Temple and Schur bounds for Fe₄ as a sulfide-bridged cubane

Sites 1, 3, 4 are Fe³⁺ (s = 5/2); site 2 is Fe²⁺ (s = 2). H = Σ J Sᵢ·Sⱼ over 6 bonds (model values, cm⁻¹):
J = 250 on 3–4
J = 200 on 1–4
J = 150 on 1–2, 1–3, 2–3, 2–4
Bound E(S), the lowest energy of total spin S, and find the ground state's spin.

Bounds are rounded outwards (lower ones down, upper ones up), and the squared elements w and the terms of Schur's sum are rounded up. Errors and differences come from the printed numbers.

With S(…) summing spins, H is H₀ = 150 S₁·S₃ + 200 S(1,3)·S₄ + 150 S(1,3,4)·S₂ plus V = 50 S₃·S₄. If S(1,3) and S(1,3,4) have spins a and b, H₀ has Kambe's levels ε = −25 a(a+1) + 25 b(b+1) + 75 S(S+1) − 2637.5. Also 50 S₃·S₄ ≥ −50×(5/2)×(5/2 + 1) = −437.5.

By Weyl, a sector's nth level is at least its nth ε − 437.5; ρ is this bound for n = 2. Its first Kambe state has ⟨H⟩ = η ≥ E, where each bond of V adds J × projection factors × the dot product of the groups it joins. V's squared elements w to other states follow from 6j symbols, and only nonzero ones are listed. Temple gives E ≥ η − Σw/(ρ − η) if η < ρ. The Schur complement gives E ≥ L if L < ρ and Σ w/(ε − 437.5 − L) ≤ η − L.

S = 1/2, 10 multiplets: (a, b) = (5, 5/2) at ε = −3112.5, (4, 3/2) at −2987.5, (4, 5/2) at −2862.5, (3, 3/2) at −2787.5, …
  η = −3112.5 + 50×(1/2)×(−15) = −3487.5, and ρ = −3425.
  To (4, 5/2) at −2862.5: w = 50²×275/144 < 4775
  Temple: E ≥ −3487.5 − 4775/62.5 ≥ −3563.9, worse than Weyl's −3550.
  Schur: L = −3510.3 works, as 4775/210.3 ≤ 22.71 ≤ 22.8.

S = 3/2, 17 multiplets: (a, b) = (5, 5/2) at ε = −2887.5, (4, 3/2) at −2762.5, (5, 7/2) at −2712.5, (3, 1/2) at −2637.5, …
  η = −2887.5 + 50×(1/2)×(−15) = −3262.5, and ρ = −3200.
  To (4, 5/2) at −2637.5: w = 50²×275/144 < 4775
  Temple: E ≥ −3262.5 − 4775/62.5 ≥ −3338.9, worse than Weyl's −3325.
  Schur: L = −3285.3 works, as 4775/210.3 ≤ 22.71 ≤ 22.8.

Diagonalization certifies −3500.6210 ≤ E(1/2) ≤ −3500.6209. Errors from that upper end, relative to η − E ≈ −3487.5 + 3500.6209 = 13.1209, with Schur and Ritz keeping the lowest Kambe states exactly:
  Weyl: ≥ −3550 (376%)
  Temple: ≥ −3563.9 (482%)
  1 to 2 states: ≥ −3510.3 (74%), ≤ −3487.5 (100%)
  3 states: ≥ −3501.18 (4.3%), ≤ −3499.82 (6.1%)
  5 states: ≥ −3500.647 (0.20%), ≤ −3500.579 (0.32%)
  9 states: ≥ −3500.6211 (<0.01%), ≤ −3500.6208 (<0.01%)
Second-order perturbation theory, −3487.5 − 4775/250 ≈ −3506.6, is too low by 46% of η − E.

For other spins Weyl gives E(5/2) ≥ −2950 from (5, 5/2), E(7/2) ≥ −2425 from (5, 5/2), E(9/2) ≥ −1750 from (5, 5/2), and no less for the rest. So S = 1/2 is lowest, by between −3285.3 + 3500.6209 = 215.3209 and −3262.5 + 3500.621 = 238.121 cm⁻¹.